Bounds on the strength of the ¹A₁ → ¹B₁ line of HBPH

HBPH is linear, in the order H–B–P–H′ along z. It has B–H = 1.18 Å, B–P = 1.64 Å and P–H′ = 1.39 Å. Ĥ is the Coulomb Hamiltonian of 8 electrons (14 more are frozen) in 9 orbitals: 6σ² 7σ² 2π⁴ of Hartree–Fock (RHF) in cc-pVDZ, and the 5 virtual combinations closest to the STO-3G space. Its rounded integrals define a finite-basis problem, not the continuum one. Energies are in mEh, with totals counted from E(RHF) = −366.473 Eh. The Fock levels are 6σ −660 (31% on B), 7σ −572 (38% on B), 2π −337 (70% on P), 8σ 219, 3π 239 (70% on B), 9σ 572 (40% on B) and 10σ 963 (42% on B). Percentages are uncertified weights of orbitals on atoms and, below, of vectors in excitations i → a of the RHF determinant (only the largest are listed). The active orbitals are then relaxed to minimize the mean energy of the two states below (CASSCF), and keep their names.

ψ₀ is the lowest of 1436 ¹A₁ states and ψ₁ the lowest of 1308 ¹B₁ states (in C₂v), ω above it. In the full point group, either may be one component of a degenerate level. Bound T = |⟨ψ₁|Σx|ψ₀⟩|, with the sum over electrons, in bohr, and this component's oscillator strength f = ⅔ωT² (ω in Eh), given sharp floors under the next level of each symmetry. The trial pairs φ₀, φ₁ start from the determinant with RHF's occupations and its best combination of single excitations (rank 0/1), and are improved by the Ritz method in their Krylov spaces. Bounds are rounded outwards. Widths are taken from the printed bounds; other table entries, intermediate steps and diagnostics use unrounded values.

As an exception, the bounds on f come from the printed ones on T and ω. The sines s₀ and s₁ and the margin e are rounded up, and the percentage after “at least” down.

ψ₁ is 88% 2π → 8σ. The second levels, rounded down and proved by untimed Cholesky factorizations, are β = 159 for ¹A₁ (93% 2π → 3π) and 316 for ¹B₁ (90% 2π² → 8σ 3π). Filling the highest eigenvalues of x in these orbitals, 1.03, 0.52, 0 and 0, with 8 electrons gives ‖Σx‖ ≤ 3.1.

A trial state with mean energy E and spread σ is within an angle tan θ ≤ σ/(β − E) of its target; call the resulting sines s₀ and s₁. Let t = |⟨φ₁|Σx|φ₀⟩|, and let Δ_j = √(‖Σx φ_j‖² − t²) be the size of whatever else the operator makes of φ_j. Splitting each ψ along and across its φ, Cauchy–Schwarz puts T within e = s₁Δ₀ + s₀Δ₁ + s₀s₁‖Σx‖ of t cos θ₀ cos θ₁.

At Krylov 6, tan θ₀ ≤ 17.29/(159 + 86.02) and tan θ₁ ≤ 21.46/(316 − 102.12), so s₀ = 0.0704 and s₁ = 0.0999. There t = 0.3682, Δ₀ = 1.17 (77% 6σ → 3π and 13% 2π → 10σ) and Δ₁ = 1.32 (58% 6σ 2π → 8σ 3π and 15% 2π → 3π). So e = 0.0999×1.17 + 0.0704×1.32 + 0.0704×0.0999×3.1 ≈ 0.232, and T lies between 0.9925×0.3682 − e and 0.3682 + e, in [0.13, 0.61]. Temple's corrections σ²/(β − E) are 1.22 and 2.15, which put ω in [185.9, 189.4] about E₁ − E₀ = 188.14.
trial pair | dimensions | ms | t | Δ₀ | Δ₁ | s₀ | s₁ | T | ω | f
rank 0/1 | 1/5 | 0.4 | 0.4271 | 1.22 | 1.38 | 0.900 | 0.924 | [0, 5.4] | [−544, 853] | ≤ 17
Krylov 2 | 2/2 | 6 | 0.3952 | 1.17 | 1.34 | 0.539 | 0.568 | [0, 2.8] | [98, 286] | [0, 1.5]
Krylov 4 | 4/4 | 13 | 0.3727 | 1.17 | 1.32 | 0.195 | 0.236 | [0, 1.1] | [176, 199] | [0, 0.17]
Krylov 6 | 6/6 | 19 | 0.3682 | 1.17 | 1.32 | 0.0704 | 0.0999 | [0.13, 0.61] | [185.9, 189.4] | [0.002, 0.047]
Krylov 8 | 8/8 | 26 | 0.3672 | 1.17 | 1.32 | 0.0295 | 0.0489 | [0.26, 0.47] | [187.52, 188.25] | [0.008, 0.028]
Krylov 12 | 12/12 | 39 | 0.3666 | 1.17 | 1.32 | 0.00378 | 0.0128 | [0.346, 0.387] | [187.911, 187.951] | [0.0149, 0.0188]
Krylov 16 | 16/16 | 52 | 0.3666 | 1.17 | 1.32 | 0.000559 | 0.00187 | [0.3636, 0.3695] | [187.939, 187.941] | [0.01656, 0.01711]
Krylov 24 | 24/24 | 76 | 0.3665 | 1.17 | 1.32 | 5.13×10⁻⁶ | 5.01×10⁻⁵ | [0.36641, 0.36655] | [187.940, 187.941] | [0.016821, 0.016835]

At Krylov 24, 90% of e comes from the upper state's angle alone; the upper state is 214 below its β, and the lower one 245. T's interval, of first order in the errors, is 0.038% of its middle wide, while ω's, of second order, is 0.00053%. This space has no diffuse or outer correlating orbitals, so the real line can lie far from the model's. The starting pair gives f = 0.0229, at least 36% too high.

Varying B–P, with new orbitals, Krylov 24 gives (omitting any geometry where the exact T or ω is too small, or ψ₁ is far from the starting φ₁):
B–P | upper state | s₀ | s₁ | T | ω
1.40 Å | 89% 2π → 8σ | 3.65×10⁻⁶ | 1.56×10⁻⁵ | [0.413323, 0.413371] | [232.596, 232.597]
1.64 Å | 88% 2π → 8σ | 5.13×10⁻⁶ | 5.01×10⁻⁵ | [0.36641, 0.36655] | [187.940, 187.941]
1.90 Å | 88% 2π → 8σ | 0.000161 | 0.000247 | [0.26082, 0.26181] | [140.366, 140.367]
2.20 Å | 82% 2π → 8σ | 0.00140 | 0.00206 | [0.1160, 0.1247] | [78.089, 78.091]

So T falls at each step from 1.40 Å to 2.20 Å. The energy ω falls at each step from 1.40 Å to 2.20 Å.